Sums of squares for the gap of a 5-state chain with a matrix-product ground state

On an infinite chain with the states |0⟩, |1⟩, |2⟩, |3⟩, |4⟩, Ω has amplitudes ⋯A(s₁)A(s₂)⋯, where
A(0) = [[0,0,1], [0,0,1], [1,1,0]]
A(1) = [[1,1,0], [0,0,0], [0,0,−1]]
A(2) = [[0,1,0], [0,1,0], [0,0,−1]]
A(3) = [[0,1,0], [−1,0,0], [0,0,0]]
A(4) = [[0,0,1], [0,0,0], [−1,0,0]]
In H = Σhᵢ, each h projects 2 adjacent sites on the kernel of their density matrix in Ω. Bound the bulk gap Δ.

All bounds are rounded outwards (lower ones down, upper ones up). The percentage width comes from the printed bounds, as does the factor after “at least”, which is rounded down.

The entries of A(s₁)A(s₂) give the 2-site states that occur in Ω:
(1,1): |00⟩ − |04⟩ + |11⟩ − |13⟩ − |23⟩ − |33⟩ + |40⟩ − |44⟩
(1,2): |00⟩ + |11⟩ + 2|12⟩ + |13⟩ + |22⟩ + |32⟩ + |40⟩
(1,3): −|01⟩ − |02⟩ + 2|10⟩ + |14⟩ + |20⟩ + |30⟩ − |41⟩ − |42⟩
(2,1): |00⟩ − |04⟩ − |23⟩ − |31⟩
(2,2): |00⟩ + |22⟩ − |31⟩ − |32⟩ − |33⟩
(2,3): −|01⟩ − |02⟩ + |20⟩ − |30⟩ − |34⟩
(3,1): |01⟩ − |03⟩ − |10⟩ + |14⟩ − |20⟩ + |24⟩ − |41⟩
(3,2): |01⟩ + 2|02⟩ + |03⟩ − |10⟩ − |20⟩ − |41⟩ − |42⟩ − |43⟩
(3,3): 2|00⟩ + |04⟩ + |11⟩ + |12⟩ + |21⟩ + |22⟩ − |40⟩ − |44⟩
They span 9 of 25 dimensions. Products of length 2 span all 3×3 matrices and 3 sites have exactly 9 zero-energy states. So on any longer stretch those differ only by their end indices, and Ω is the infinite chain's only one. The range of h, split into the parts P that it does not mix, is the orthogonal complement, spanned by these vectors:
P₁: |04⟩ − |21⟩ − |23⟩; |11⟩ − |12⟩ + |13⟩; |12⟩ − |22⟩ − |32⟩; |00⟩ − |11⟩ − |21⟩ + |31⟩; |11⟩ − |22⟩ + |23⟩ − |31⟩; |13⟩ + |21⟩ − |22⟩ − |33⟩; |21⟩ − |32⟩ + |33⟩ + |40⟩; |11⟩ − |13⟩ + |21⟩ + 2|44⟩
P₂: |01⟩ + |20⟩; |01⟩ − |02⟩ + |03⟩; |01⟩ + |10⟩ − |30⟩; |03⟩ + |14⟩ + |42⟩; |03⟩ + |24⟩ + |43⟩; |24⟩ + |41⟩ − |42⟩; |14⟩ − |24⟩ − |30⟩ + |34⟩; |01⟩ + |14⟩ − |24⟩ − |34⟩ + |41⟩ − |42⟩ + |43⟩

The transfer map E(X) = ΣA(s)XA(s)ᵀ is [[1,1,1,3,2], [0,0,−1,1,1], [0,−1,0,1,1], [1,0,0,1,1], [2,1,1,1,2]] on X₁₁,X₁₂,X₂₁,X₂₂,X₃₃ and [[−1,−2,0,1], [0,−1,1,1], [0,1,−1,−2], [1,1,0,−1]] on X₁₃,X₂₃,X₃₁,X₃₂. From (x − 1)(x − 5)(x² + 3x − 1)(x² + x + 1)(x³ + 2x² + x − 1) = 0 its top eigenvalue is λ = 5, with left eigenvector L = [[28,11,0], [11,36,0], [0,0,38]] and right R = [[4,1,0], [1,2,0], [0,0,4]]. The next in modulus is −3.30, so the correlation length is 2.41.

One site has density matrix [[648,0,0,0,−34], [0,376,269,29,0], [0,269,324,31,0], [0,29,31,178,0], [−34,0,0,0,264]]/1790. A single mode Σₓe^(ikx)(Oₓ − ⟨O⟩)Ω is orthogonal to Ω, so Δ is at most its energy f/S, where f and S are the Fourier sums over all x of ⟨O₀†HOₓ⟩ and of the connected Cₓ = ⟨O₀†Oₓ⟩. Cₓ and S come from unrounded values. The 9 best distinct bounds from the |s⟩⟨t|, with k the best multiple of π/2 or π/3 for each O:
O | ⟨O⟩ | C₀, C₁, C₂ | f | k | S | Δ ≤
|0⟩⟨1| | 0 | 188/895, −308/4475, 0.0379 | 0.1985 − 0.03167 cos k | π | 0.5734 | 0.402
|0⟩⟨2| | 0 | 162/895, −286/4475, 0.0396 | 0.1729 − 0.02075 cos k | π | 0.5472 | 0.354
|0⟩⟨3| | 0 | 89/895, 0, 0.00351 | 0.1113 + 0.008653 cos k | π | 0.1122 | 0.915
|0⟩⟨4| | −17/895 | 0.147, −0.0391, 0.0107 | 0.1458 − 0.05265 cos k | π | 0.2493 | 0.797
|1⟩⟨0| | 0 | 324/895, −308/4475, 0.0379 | 0.434 − 0.0362 cos k | π | 0.725 | 0.649
|1⟩⟨4| | 0 | 132/895, −151/4475, 81/22375 | 0.182 − 0.0395 cos k | π | 0.220 | 1.01
|2⟩⟨0| | 0 | 324/895, −286/4475, 0.0396 | 0.447 − 0.00988 cos k | π | 0.728 | 0.628
|4⟩⟨0| | −17/895 | 0.362, −0.0391, 0.0107 | 0.3852 − 0.07240 cos k | π | 0.4638 | 0.987
|4⟩⟨1| | 0 | 188/895, −151/4475, 81/22375 | 0.2279 − 0.03502 cos k | π | 0.2825 | 0.931
Optimizing a plane wave of one tensor B that replaces the A's on 1, 2, 3 sites (36, 180, 900 parameters, 5 s) gives Δ ≤ 0.0475, 0.0410, 0.0403 at k = π.

Lower bounds. Let εₘ be the least nonzero level of m consecutive terms with open ends. Terms more than 1 apart commute, so their products are ≥ 0, and ‖h‖ ≤ 1. Squaring the block and adding its translates, as Knabe did, then gives Δ ≥ (mεₘ − 1)/(m − 1), which no length below makes positive. More flexibly, a semidefinite program makes Σᵢⱼhᵢhⱼ/(m − |i − j|) − γΣhᵢ/m + Y⊗1 − 1⊗Y ≥ 0 on the block, where Y acts on the excited states of m − 1 terms, within each class of strings that they connect. Over all translates Y cancels and only distant products are missing, so H² ≥ γH and Δ ≥ γ.
m | largest matrix | εₘ ≥ | unknowns in Y | γ | seconds
2 | 63 | 0.1113 | 72 | fails (≈ −0.38) | 0.08
3 | 313 | 0.0914 | 3422 | 0.0117 | 16

What mattered at m = 3. Each version of that inequality is limited by a worst block state (uncertified), whose products at distance 0, 1, … add up to about the best γ, in units of its energy. With Y = 0 it has 17, 53, 30% of its energy on successive terms, whereas Y forces equal shares.
version | % of its energy in the leading parts of h | products by distance | γ
Y = 0 | P₂: 63, P₁: 37 | 1.000, −1.376, 0.065 | none
no products beyond distance 1 | P₁: 50, P₂: 50 | 1.000, −1.159 | none
full | P₂: 52, P₁: 48 | 1.0000, −1.0507, 0.0624 | 0.0117
The best trial state puts 48, 52% of its energy in P₁, P₂.

So 0.0117 ≤ Δ ≤ 0.0403, a width of 71% of the upper bound. The level ε₃ exceeds Δ by a factor of at least 2.2. A ring of 6 sites has gap 0.0413 (uncertified), but these bounds are for the infinite chain.